Squares of differential operators for a quartic dispersion

(a) On the line, with p = −i d/dx, let H = p⁴ + (1/2)px²p + (1/2)p² + 3x⁴. Enclose E₀, the infimum of ⟨H⟩.
(b) As in (a), with H = p⁴ + 2px²p + (1/2)p² + 3x⁴.
(c) As in (a), with H = p⁴ + 6px²p + (1/2)p² + 3x⁴.

Bounds are rounded outwards (lower ones down, upper ones up). Gaps and percentages come from the rounded numbers as printed.

(a) H is real, so take ψ real. Products are reduced by parts: ∫fψψ′ = −½∫f′ψ², ∫fψ′ψ″ = −½∫f′ψ′² and ∫fψψ″ = ∫(½f″ψ² − fψ′²).

The squares
  ‖ψ″ − (1/4)x²ψ + (2/3)ψ‖² = ⟨p⁴ + (1/2)px²p − (4/3)p² + (1/16)x⁴ − (1/3)x² − 1/18⟩
  (47/16)‖x²ψ − (64/141)ψ‖² = ⟨(47/16)x⁴ − (8/3)x² + 256/423⟩
  (11/6)‖ψ′ + (14/11)xψ‖² = ⟨(11/6)p² + (98/33)x² − 7/3⟩
  (1/33)‖xψ‖² = ⟨(1/33)x²⟩
add up to ⟨H − 503/282⟩, so E₀ ≥ 503/282 > 1.783.

The state e^(−2x²/3) has ⟨p⁴⟩ = 4/3, ⟨px²p⟩ = 3/4, ⟨p²⟩ = 2/3 and ⟨x⁴⟩ = 27/64, so E₀ ≤ 4/3 + 3/8 + 1/3 + 81/64 = 635/192 < 3.308.

The state (1 + x²/2)e^(−x²) has ⟨p⁴⟩ = 105/83, ⟨px²p⟩ = 273/332, ⟨p²⟩ = 55/83 and ⟨x⁴⟩ = 537/1328, so E₀ ≤ 105/83 + 273/664 + 55/166 + 1611/1328 = 4277/1328 < 3.221.

So 1.783 ≤ E₀ ≤ 3.221, a gap of 49% of the height above the least value of H's Weyl symbol (2.93). Numerically (uncertified) E₀ ≈ 3.1759. On the same scale the lower bound misses it by 48%, and the upper bounds 3.308 and 3.221 by 4.5% and 1.5%.

(b) The squares
  ‖ψ″ − x²ψ + ψ‖² = ⟨p⁴ + 2px²p − 2p² + x⁴ − 2x² − 1⟩
  2‖x²ψ − (2/5)ψ‖² = ⟨2x⁴ − (8/5)x² + 8/25⟩
  (5/2)‖ψ′ + (6/5)xψ‖² = ⟨(5/2)p² + (18/5)x² − 3⟩
add up to ⟨H − 92/25⟩, so E₀ ≥ 92/25 = 3.68.

Mixing xψ′ into the squares does better:
  ‖ψ″ + (17/10)x²ψ + (23/10)xψ′ + (11/10)ψ‖² = ⟨p⁴ + (189/100)px²p − (9/2)p² + (289/100)x⁴ − (799/100)x² + 52/25⟩
  (11/100)‖x²ψ + (9/11)xψ′ + (3/11)ψ‖² = ⟨(81/1100)px²p + (11/100)x⁴ − (21/100)x² − 9/550⟩
  (2/55)‖xψ′ + (5/4)ψ‖² = ⟨(2/55)px²p + 1/88⟩
  5‖ψ′ + (32/25)xψ‖² = ⟨5p² + (1024/125)x² − 32/5⟩
  (1/125)‖xψ‖² = ⟨(1/125)x²⟩
These add up to ⟨H − 173/40⟩, so E₀ ≥ 173/40 = 4.325.

The state e^(−2x²/3) has ⟨p⁴⟩ = 4/3, ⟨px²p⟩ = 3/4, ⟨p²⟩ = 2/3 and ⟨x⁴⟩ = 27/64, so E₀ ≤ 4/3 + 3/2 + 1/3 + 81/64 = 851/192 < 4.433.

So 4.325 ≤ E₀ ≤ 4.433, a gap of 3.2% of the height above the least value of H's Weyl symbol (3.40). Numerically (uncertified) E₀ ≈ 4.3963. On the same scale the lower bounds 3.680 and 4.325 miss it by 21% and 2.1%, and the upper by 1.1%.

(c) The squares
  ‖ψ″ − (27/16)x²ψ + (21/16)ψ‖² = ⟨p⁴ + (27/8)px²p − (21/8)p² + (729/256)x⁴ − (567/128)x² − 423/256⟩
  (39/256)‖x²ψ − (3/13)ψ‖² = ⟨(39/256)x⁴ − (9/128)x² + 27/3328⟩
  (21/8)‖xψ′‖² = ⟨(21/8)px²p⟩
  (25/8)‖ψ′ + (6/5)xψ‖² = ⟨(25/8)p² + (9/2)x² − 15/4⟩
add up to ⟨H − 561/104⟩, so E₀ ≥ 561/104 > 5.394.

Mixing xψ′ into the squares does better:
  ‖ψ″ + (173/100)x²ψ + (307/100)xψ′ + (151/100)ψ‖² = ⟨p⁴ + (59649/10000)px²p − (609/100)p² + (29929/10000)x⁴ − (107087/10000)x² + 2761/2500⟩
  (71/10000)‖x²ψ + (89/71)xψ′ − (123/71)ψ‖² = ⟨(7921/710000)px²p + (71/10000)x⁴ − (513/10000)x² + 6519/177500⟩
  (17/710)‖xψ′ − (1/85)ψ‖² = ⟨(17/710)px²p + 43/150875⟩
  (659/100)‖ψ′ + (842/659)xψ‖² = ⟨(659/100)p² + (177241/16475)x² − 421/50⟩
  (6/3295)‖xψ‖² = ⟨(6/3295)x²⟩
These add up to ⟨H − 15467/2125⟩, so E₀ ≥ 15467/2125 > 7.278.

The state e^(−2x²/3) has ⟨p⁴⟩ = 4/3, ⟨px²p⟩ = 3/4, ⟨p²⟩ = 2/3 and ⟨x⁴⟩ = 27/64, so E₀ ≤ 4/3 + 9/2 + 1/3 + 81/64 = 1427/192 < 7.433.

So 7.278 ≤ E₀ ≤ 7.433, a gap of 3.6% of the height above the least value of H's Weyl symbol (4.36). Numerically (uncertified) E₀ ≈ 7.3640. On the same scale the lower bounds 5.394 and 7.278 miss it by 45% and 2.0%, and the upper by 1.6%.